Temple and Schur bounds for Mn₃Fe as a three-armed star

Site 1 is Fe³⁺ (s = 5/2); sites 2, 3, 4 are Mn³⁺ (s = 2). H = Σ J Sᵢ·Sⱼ over 3 bonds (model values, cm⁻¹):
J = 24 on 1–4
J = 20 on 1–2, 1–3
Bound E(S), the lowest energy of total spin S, and find the ground state's spin.

Bounds are rounded outwards (lower ones down, upper ones up), and the squared elements w and the terms of Schur's sum are rounded up. Errors and differences come from the printed numbers.

With S(…) summing spins, H is H₀ = 20 S₁·S(2,3,4) plus V = 4 S₁·S₄. If S(2,4) and S(2,3,4) have spins a and b, H₀ has Kambe's levels ε = −10 b(b+1) + 10 S(S+1) − 87.5. Also 4 S₁·S₄ ≥ −4×2×(5/2 + 1) = −28.

By Weyl, a sector's nth level is at least its nth ε − 28; ρ is this bound for n = 2. Its first Kambe state has ⟨H⟩ = η ≥ E, where each bond of V adds J × projection factors × the dot product of the groups it joins. V's squared elements w to other states follow from 6j symbols, and only nonzero ones are listed. Temple gives E ≥ η − Σw/(ρ − η) if η < ρ. The Schur complement gives E ≥ L if L < ρ and Σ w/(ε − 28 − L) ≤ η − L.

S = 7/2, 18 multiplets: (a, b) = (4, 6) at ε = −350, (3, 5) at −230, (4, 5) at −230, (2, 4) at −130, …
  η = −350 + 4×(1/3)×(−35/2) = −1120/3, between −373.3334 and −373.3333, and ρ = −258.
  To (3, 5) at −230: w = 4²×455/264 < 27.58
  To (4, 5) at −230: w = 4²×455/792 < 9.192
  Temple: E ≥ −373.3334 − 36.772/115.3333 ≥ −373.653.
  Schur: L = −373.652 works, as 27.58/115.652 + 9.192/115.652 ≤ 0.2385 + 0.0795 = 0.318 ≤ 0.3186.

S = 5/2, 18 multiplets: (a, b) = (3, 5) at ε = −300, (4, 5) at −300, (2, 4) at −200, (3, 4) at −200, …
  η = −300 + 4×(3/10)×(−15) = −318. The lowest ε is degenerate, so Weyl's E ≥ −328 stands.

Diagonalization certifies −373.61431 ≤ E(7/2) ≤ −373.61430. Errors from that upper end, relative to η − E ≈ −373.3333 + 373.6143 = 0.281, with Schur and Ritz keeping the lowest Kambe states exactly:
  Weyl: ≥ −378 (1561%)
  Temple: ≥ −373.653 (14%)
  1 state: ≥ −373.652 (13%), ≤ −373.3333 (100%)
  3 states: ≥ −373.61443 (0.046%), ≤ −373.6132 (0.39%)
  6 states: ≥ −373.61431 (<0.01%), ≤ −373.61430 (<0.01%)
Second-order perturbation theory, −373.3333 − 27.58/120 − 9.192/120 ≈ −373.640, is too low by 9.1% of η − E.

For other spins Weyl gives E(9/2) ≥ −288 from (4, 6), E(3/2) ≥ −278 from (2, 4), E(1/2) ≥ −228 from (1, 3), and no less for the rest. So S = 7/2 is lowest, by between −328 + 373.6143 = 45.6143 and −318 + 373.61431 = 55.61431 cm⁻¹.